A four-state model of the dipole moment μ_z of sulfine, bounded by hand

Sulfine, H₂CSO, has a symmetric H₂C–S unit in the yz plane, with z pointing from C to S, and O turned about z by τ from the +y side. It has C–H = 1.09 Å, C–S = 1.62 Å, S–O = 1.50 Å, ∠HCS = 119°, ∠CSO = 114° and τ = 0°. Take the Coulomb Hamiltonian Ĥ of 8 electrons (24 more are frozen) in 8 orbitals: 2a″² 12a′² 13a′² 3a″² of Hartree–Fock (RHF) in cc-pVDZ, and the span of their 4 most occupied MP2 natural virtuals. A is the dipole moment μ_z, Σqz over all charges q, about the centre of nuclear charge (in D).

Keep only the RHF determinant Φ and the normalized parts 3a″² → 4a″² of ĤΦ, 3a″ → 4a″ of AΦ and 13a′ 3a″ → 4a″ 15a′ of ĤΦ. In that order, rounding defines a finite model. With rows separated by semicolons, the energy above Φ's, in 0.01 Eh, is
H = [0, 11, 0, 11; 11, 50, 6, 10; 0, 6, 32, 6; 11, 10, 6, 118],
and A = −2.779 + 0.1B, with
B = [0, 0, 53, 0; 0, 17, 53, 0; 53, 53, 9, 20; 0, 0, 20, 12].
Enclose ⟨B⟩ in the lowest eigenvector ψ of H, whose eigenvalue is E₀. Bounds are rounded outwards.

The bounds on s² and 2sΔ, and the second proof's energy U, are rounded up before they are used. Widths and the percentage come from the printed numbers.

Without its first row and column, H has Gershgorin discs that start at 50 − 6 − 10 = 34, 32 − 6 − 6 = 20 and 118 − 10 − 6 = 102. By interlacing, its second eigenvalue is at least β = 20. The discs of B give −117 ≤ B ≤ 135. A trial vector with mean energy U and variance σ² is within an angle of ψ whose sine s obeys s² ≤ σ²/(σ² + (β − U)²). If B has mean b and variance Δ² in it, splitting ψ along and across it gives b − 2sΔ − s²(b + 117) ≤ ⟨B⟩ ≤ b + 2sΔ + s²(135 − b).

Φ itself has U = b = 0, σ² = 11² + 11² = 242 and Δ² = 53² = 2809. So s² ≤ 242/(242 + 20²) ≈ 0.377, 2sΔ ≤ 65.1, and ⟨B⟩ lies in [−110, 116].

First-order perturbation theory gives (1, −11/50, 0/32, −11/118), and 20 times that rounds to v = (20, −4, 0, −2). Then v·v = 420, Hv = (−66, 0, −36, −56) and Bv = (0, −68, 808, −24), so U = −1208/420 ≈ −2.8762, σ² = 8788/420 − U² ≈ 12.651, b = 320/420 ≈ 0.762 and Δ² = 658064/420 − b² ≈ 1566. So s² ≤ 12.651/(12.651 + 22.876²) ≈ 0.0237, 2sΔ ≤ 12.2, and ⟨B⟩ lies in [−15, 17].

Correcting each entry but the first by its residual over H_ii − U gives (20, −4 + 11.5/52.9, 36/34.9, −2 + 61.8/120.9), and 5 times that rounds to v = (100, −19, 5, −7). Then v·v = 10435, Hv = (−286, 110, 4, 114) and Bv = (265, −58, 4198, 16), so U = −31468/10435 ≈ −3.01562, σ² = 106908/10435 − U² ≈ 1.1512, b = 48480/10435 ≈ 4.646 and Δ² = 17697049/10435 − b² ≈ 1674. So s² ≤ 1.1512/(1.1512 + 23.016²) ≈ 0.00217, 2sΔ ≤ 3.82, and ⟨B⟩ lies in [0.5, 8.8].

A second proof needs no gap. If H + λB − L is positive, its mean in ψ gives λ⟨B⟩ ≥ L − E₀ ≥ L − U, with U = −3.015 from the last v. Each L is just under the lowest eigenvalue of H + λB, found numerically, at the best of 12 round λ of each sign. For λ = 0.02 and L = −2.958 that matrix is [2.958, 11, 1.06, 11; 11, 53.298, 7.06, 10; 1.06, 7.06, 35.138, 6.4; 11, 10, 6.4, 121.198]. Eliminating from the last row up, exactly but shown rounded, leaves [1.9596, 10.0924, 0.4791; 10.0924, 52.4729, 6.5319; 0.4791, 6.5319, 34.8], then [1.953, 10.0025; 10.0025, 51.2469], and finally 1.953 − 10.0025²/51.2469 ≈ 0.0007. All pivots are positive, so ⟨B⟩ ≥ (−2.958 + 3.015)/0.02 = 2.85.

For λ = −0.02 and L = −3.134 that matrix is [3.134, 11, −1.06, 11; 11, 52.794, 4.94, 10; −1.06, 4.94, 34.954, 5.6; 11, 10, 5.6, 120.894]. Eliminating from the last row up, exactly but shown rounded, leaves [2.1331, 10.0901, −1.5695; 10.0901, 51.9668, 4.4768; −1.5695, 4.4768, 34.6946], then [2.0621, 10.2926; 10.2926, 51.3892], and finally 2.0621 − 10.2926²/51.3892 ≈ 0.0006. All pivots are positive, so ⟨B⟩ ≤ (−3.134 + 3.015)/(−0.02) = 5.95.

The second proof's interval is 2.7 times narrower than the first proof's best. Together they put ⟨B⟩ in [2.85, 5.95], and this model's ⟨A⟩ in [−2.494, −2.184] D. Diagonalization (uncertified) gives E₀ = −3.026, a second eigenvalue of 30.4 against β = 20, and ⟨B⟩ = 4.410, of whose size the width is 70%. With all ¹A′ states of these orbitals, ⟨A⟩ would be −2.56; the bounds cover neither the truncation nor the rounding.